A moment hierarchy for spins 1/2 on a polyhedron of 20 triangles and 8 quadrilaterals

All 20 sites have spin s = 1/2. H = Σ J Sᵢ·Sⱼ over 46 bonds:
J = 1 on the path 1–2–…–20, 1–11, 1–15, 2–4, 2–10, 2–16, 3–5, 3–16, 3–18, 4–8, 4–10, 5–8, 5–18, 6–19, 7–12, 7–13, 7–19, 8–10, 9–12, 11–14, 11–15, 12–14, 13–19, 13–20, 14–20, 15–20, 16–18, 17–20
It has 1,048,576 states and 8 site symmetries. Enclose its ground-state energy E₀.

Bounds are rounded outwards (lower ones down, upper ones up). Gaps and percentages come from the printed bounds.

Luttinger–Tisza. As a matrix, J + diag(μ) ⪰ 0 for μ = 2.31 on {1,3,4,6,9,13,14,17}, 2.51 on {2,5,12,20} and 3.2 on {7,8,10,11,15,16,18,19}. Then H + ½Σ μSᵢ² is a sum of squares, and E₀ ≥ −½Σ μ s(s+1) = −½(8×2.31×0.75 + 4×2.51×0.75 + 8×3.2×0.75) ≥ −20.295. With s² instead, unentangled states have ⟨H⟩ ≥ −6.765.

Or split H into solvable pieces and their symmetry images, and add up the minima. S(A) sums the spins on the sites A:
  0.5 S₇·S(8,12,13,19) ≥ −0.5×(1/2)×(2 + 1) = −0.75 [8 images]
  S₁·S(2,11,15) ≥ −(1/2)×(3/2 + 1) = −1.25; likewise S₆·S(5,7,19), S₉·S(8,10,12) and S₁₇·S(16,18,20)
  0.25 S(2,3,4)² ≥ 0.25×(1/2)×(3/2) = 0.1875; likewise S(3,4,5)², S(12,13,14)² and S(13,14,20)²
  0.25 S(2,3,16)² ≥ 0.25×(1/2)×(3/2) = 0.1875 [8 images]
Pairs in several pieces get their full J: 2×0.5 = 1 on 2–3, 2–10, 3–4, 3–16, 7–8, 7–19 (and pairs equivalent by symmetry). Subtract the squares' s(s+1) terms, 9×0.75 = 6.75. So E₀ ≥ −8×0.75 − 4×1.25 + 4×0.1875 + 8×0.1875 − 6.75 = −15.5. Luttinger–Tisza's optimum would make S₁·S(2,11,15) ≈ −1.73, below its minimum.

From above, couple spins of sizes a and b to c (a ⊗ b → c), step by step. In a coupled state Sᵢ acts as gᵢS(A) (projection theorem), with g = 1 at first. Joining A to B adds the energy K times the product S(A)·S(B), where K = Σ J gᵢgⱼ over the bonds between them:
  Align S(1,16) to 1: g = 1/2.
  Align S(2,15) to 1: g = 1/2.
  Align S(3,8) to 1: g = 1/2.
  Align S(5,7) to 1: g = 1/2.
  Align S(9,11) to 1: g = 1/2.
  Align S(10,12) to 1: g = 1/2.
  Align S(14,19) to 1: g = 1/2.
  Align S(18,20) to 1: g = 1/2.
  S₁₇ with S(18,20), 1/2 ⊗ 1 → 1/2: product (0.75 − 0.75 − 2)/2 = −1, K = 2×1×(1/2) = 1, energy −1; g scales by (0.75 − 1)/0.75 = −1/3 and 4/3.
  S(3,8) with S₄, 1 ⊗ 1/2 → 1/2: product (0.75 − 2 − 0.75)/2 = −1, K = 2×1×(1/2) = 1, energy −1; g scales by (2 − 1)/0.75 = 4/3 and −1/3.
  S(9,11) with S(10,12), 1 ⊗ 1 → 0: product (0 − 2 − 2)/2 = −2, K = 4×1×(1/2)×(1/2) = 1, energy −2.
  S(3,4,8) with S(5,7), 1/2 ⊗ 1 → 1/2: product (0.75 − 0.75 − 2)/2 = −1, K = 3×1×(1/2)×(2/3) + 1×(−1/3)×(1/2) = 5/6, energy −5/6; g scales by (0.75 − 1)/0.75 = −1/3 and 4/3.
  S₁₃ with S(14,19), 1/2 ⊗ 1 → 1/2: product (0.75 − 0.75 − 2)/2 = −1, K = 2×1×(1/2) = 1, energy −1; g scales by (0.75 − 1)/0.75 = −1/3 and 4/3.
  S(13,14,19) with S(17,18,20), 1/2 ⊗ 1/2 → 0: product (0 − 0.75 − 0.75)/2 = −0.75, K = 1×(−1/3)×(2/3) + 3×1×(2/3)×(2/3) = 10/9, energy −5/6.
  S(1,16) with S(2,15), 1 ⊗ 1 → 0: product (0 − 2 − 2)/2 = −2, K = 4×1×(1/2)×(1/2) = 1, energy −2.
  S(3,4,5,7,8) with S₆, 1/2 ⊗ 1/2 → 0: product (0 − 0.75 − 0.75)/2 = −0.75, K = 2×1×(2/3) = 4/3, energy −1.
So E₀ ≤ −4×1 − 2×2 − 2×5/6 = −29/3, with S = 0.

Matrix-product states of spin 0 keeping 10, 30, 100 and 234 multiplets (5 s) certify E₀ ≤ −10.377, −10.993, −11.180 and −11.180. From below, minimize ⟨H⟩ over moments that obey ⟨O†O⟩ ≥ 0 for O in a growing span of operators, and two commutator conditions that any ground state meets. Quadratics are Sᵢ·Sⱼ, Sᵢ×Sⱼ and the symmetric traceless tensors SᵢᵃSⱼᵇ. Gaps are relative to the best trial energy, −11.180:
  the identity and the 20 spins, which is Luttinger–Tisza with the best μ (33 moments, <0.1 s): E₀ ≥ −20.290, gap 81%
  + quadratics on the 46 bonds (386 moments, 0.3 s): E₀ ≥ −11.917, gap 6.6%
  + quadratics on 120 pairs within distance 2 (1645 moments, 5 s): E₀ ≥ −11.784, gap 5.4%
  + quadratics on all 190 pairs (1955 moments, 11 s): E₀ ≥ −11.644, gap 4.2%
  + ⟨[H, Sᵢ·Sⱼ×Sₖ]⟩ = 0 (1955 moments, 11 s): E₀ ≥ −11.608, gap 3.8%
  + ⟨[O†, [H, O]]⟩ ≥ 0 (1955 moments, 48 s): E₀ ≥ −11.515, gap 3.0%
So −0.5758 ≤ E₀/20 ≤ −0.5590. Entanglement gains at least −6.765 + 11.18 = 4.415, and the enclosure's width, 0.335, is 7.6% of that.

The quadratics gain 8.646 in reaching −11.644. That bound falls to −11.775 (2% of the gain lost) without Sᵢ·Sⱼ, falls to −11.754 (1% of the gain lost) without Sᵢ×Sⱼ and falls to −11.663 (under 1% of the gain lost) without the tensors.

Uncertified mean ⟨Sᵢ·Sⱼ⟩ in the last relaxation (trial state in brackets), for 56 of the 190 pairs:
  distance 1: −0.482 (−0.514) on 4 pairs like 1–2, −0.296 (−0.280) on 8 pairs like 1–11, −0.064 (−0.030) on 8 pairs like 2–3, −0.275 (−0.271) on 8 pairs like 2–10, −0.479 (−0.545) on 2 pairs like 3–4, −0.229 (−0.201) on 8 pairs like 3–16, −0.418 (−0.451) on 4 pairs like 7–8
  distance 2: 0.030 (0.017) on 8 pairs like 1–3
  distance 3: 0.020 (0.020) on 4 pairs like 1–5
  distance 4: −0.040 (−0.022) on 2 pairs like 1–6
The pieces' gap of 39% arises as the trial state's unrounded correlations give 0.5 S₇·S(8,12,13,19) ≈ −0.46 against −0.75, S₁·S(2,11,15) ≈ −1.07 against −1.25, 0.25 S(2,3,4)² ≈ 0.26 against 0.1875 and 0.25 S(2,3,16)² ≈ 0.31 against 0.1875.

With ⟨H⟩ at most the trial energy, quadratics and commutators certify that in any ground state ⟨Sᵢ·Sⱼ⟩, averaged over the 8 pairs like 2–3, is in [−0.23, 0.024], which leaves its sign open. Likewise S(S+1) ≤ 2.2, so the total spin is at most 1.